Be³⁺ in a spherical cavity with a screening cloud: hypervirial bounds

In atomic units, H = −½∇² − 4/r + 4 − (16/27)r² acts in the 3D continuum region r < 1.5, with ψ = 0 at r = 1.5. The terms after the first two are the potential of a uniform cloud of charge −4 that fills the ball. Use moments of the density to locate E, the second level with ℓ = 0, and its force on the wall at r = R = 1.5, meaning −∂E/∂R at fixed potential. Levels are counted within that sector.

Bounds, including intermediate ones, are rounded outwards (lower ones down, upper ones up). Gaps come from the printed numbers.

With r = 1.5x and e = 4.5E, u = r × (radial function) obeys −u″ + Qu = eu, where Q = −12/x + 18 − 6x². Let ∫u² dx = 1 and w = u′(1)². For g(0) = 0, the commutator with g∂ + ∂g gives ⟨Dg⟩ = g(1)w, where Dg = ½g‴ + 2(e − Q)g′ − Q′g. So
  g = x: w = 2e + 12⟨1/x⟩ − 36 + 24⟨x²⟩
  g = x²: w = 4e⟨x⟩ + 36 − 72⟨x⟩ + 36⟨x³⟩
  g = x³: w = 6e⟨x²⟩ + 3 + 60⟨x⟩ − 108⟨x²⟩ + 48⟨x⁴⟩
  g = x⁴: w = 8e⟨x³⟩ + 12⟨x⟩ + 84⟨x²⟩ − 144⟨x³⟩ + 60⟨x⁵⟩
  g = x⁵: w = 10e⟨x⁴⟩ + 30⟨x²⟩ + 108⟨x³⟩ − 180⟨x⁴⟩ + 72⟨x⁶⟩
  g = x⁶: w = 12e⟨x⁵⟩ + 60⟨x³⟩ + 132⟨x⁴⟩ − 216⟨x⁵⟩ + 84⟨x⁷⟩
  g = x⁷: w = 14e⟨x⁶⟩ + 105⟨x⁴⟩ + 156⟨x⁵⟩ − 252⟨x⁶⟩ + 96⟨x⁸⟩
  g = x⁸: w = 16e⟨x⁷⟩ + 168⟨x⁵⟩ + 180⟨x⁶⟩ − 288⟨x⁷⟩ + 108⟨x⁹⟩
If Dg > 0 inside and g(1) ≤ 0, the two sides have opposite signs, so no level has that e. Dg is linear in e, so checking two energies excludes all between. The windows below are placed knowing the levels, from local-energy bounds.

g = x − 43x² + 373x³ − 1436x⁴ + 3107x⁵ − 4095x⁶ + 3286x⁷ − 1481x⁸ + 288x⁹ has g(1) = 0 and
  x·Dg = e(2x − 172x² + 2238x³ − 11488x⁴ + 31070x⁵ − 49140x⁶ + 46004x⁷ − 23696x⁸ + 5184x⁹) + 12 − 465x + 8244x² − 67674x³ + 295092x⁴ − 736866x⁵ + 1062168x⁶ − 798372x⁷ + 141300x⁸ + 222144x⁹ − 159948x¹⁰ + 34560x¹¹.
At e = 1 that is 12 − 463x + 8072x² − 65436x³ + 283604x⁴ − 705796x⁵ + 1013028x⁶ − 752368x⁷ + 117604x⁸ + 227328x⁹ − 159948x¹⁰ + 34560x¹¹, which stays above 0.17 on 0 < x < 1, coming closest near x = 0.30.
At e = 6 that is 12 − 453x + 7212x² − 54246x³ + 226164x⁴ − 550446x⁵ + 767328x⁶ − 522348x⁷ − 876x⁸ + 253248x⁹ − 159948x¹⁰ + 34560x¹¹, which stays above 1.1 on 0 < x < 1, coming closest near x = 0.58.
This excludes 1 ≤ e ≤ 6.

g = −4x² + 51x³ − 254x⁴ + 648x⁵ − 929x⁶ + 759x⁷ − 331x⁸ + 60x⁹ has g(1) = 0 and
  x·Dg = e(−16x² + 306x³ − 2032x⁴ + 6480x⁵ − 11148x⁶ + 10626x⁷ − 5296x⁸ + 1080x⁹) + 9x + 300x² − 7404x³ + 50676x⁴ − 157125x⁵ + 248220x⁶ − 189072x⁷ + 29532x⁸ + 53424x⁹ − 35748x¹⁰ + 7200x¹¹.
At e = 30 that is 9x − 180x² + 1776x³ − 10284x⁴ + 37275x⁵ − 86220x⁶ + 129708x⁷ − 129348x⁸ + 85824x⁹ − 35748x¹⁰ + 7200x¹¹, which stays above 0.6x on 0 < x < 1, coming closest near x = 0.69.
At e = 35 that is 9x − 260x² + 3306x³ − 20444x⁴ + 69675x⁵ − 141960x⁶ + 182838x⁷ − 155828x⁸ + 91224x⁹ − 35748x¹⁰ + 7200x¹¹, which stays above 0.16x on 0 < x < 1, coming closest near x = 0.36.
This excludes 30 ≤ e ≤ 35.

Local-energy bounds show that the second level is the only one between e = 6 and 30, with the next Δ ≈ 44.5 higher. For each degree of g, linear programs extend chains of excluded windows inwards from those two values until the steps become small, each aimed part of the way to the known level and checked exactly. On what is left, any g with g(1) = 1 puts w between the extremes of Dg.
degree | new windows | e ≥ | e ≤ | gap/Δ | w ≥ | w ≤ | seconds
4 | 0 | 6 | 30 | 0.54 | – | – | 0.04
6 | 0 | 6 | 30 | 0.54 | – | – | 0.06
8 | 5 | 11 | 30 | 0.43 | 30 | 72 | 0.2
10 | 15 | 14.5 | 19.6 | 0.11 | 36 | 49 | 0.5
12 | 34 | 16.1 | 17.5 | 0.031 | 40.7 | 43.7 | 1
14 | 16 | 16.37 | 17.21 | 0.019 | 41.2 | 43.2 | 0.7
16 | 2 | 16.39 | 17.19 | 0.018 | 41.2 | 43.1 | 0.3
The best of these give 3.64 ≤ E ≤ 3.82, and the force w/(2R³) = w/6.75 lies between 6.10 and 6.39.

The eigenfunction has e ≈ 16.78, ⟨1/x⟩ ≈ 2.997, ⟨x⟩ ≈ 0.5565 and ⟨x²⟩ ≈ 0.3596 (uncertified), so the first relation reads w ≈ 33.56 + 35.96 − 36.00 + 8.63 ≈ 42.2.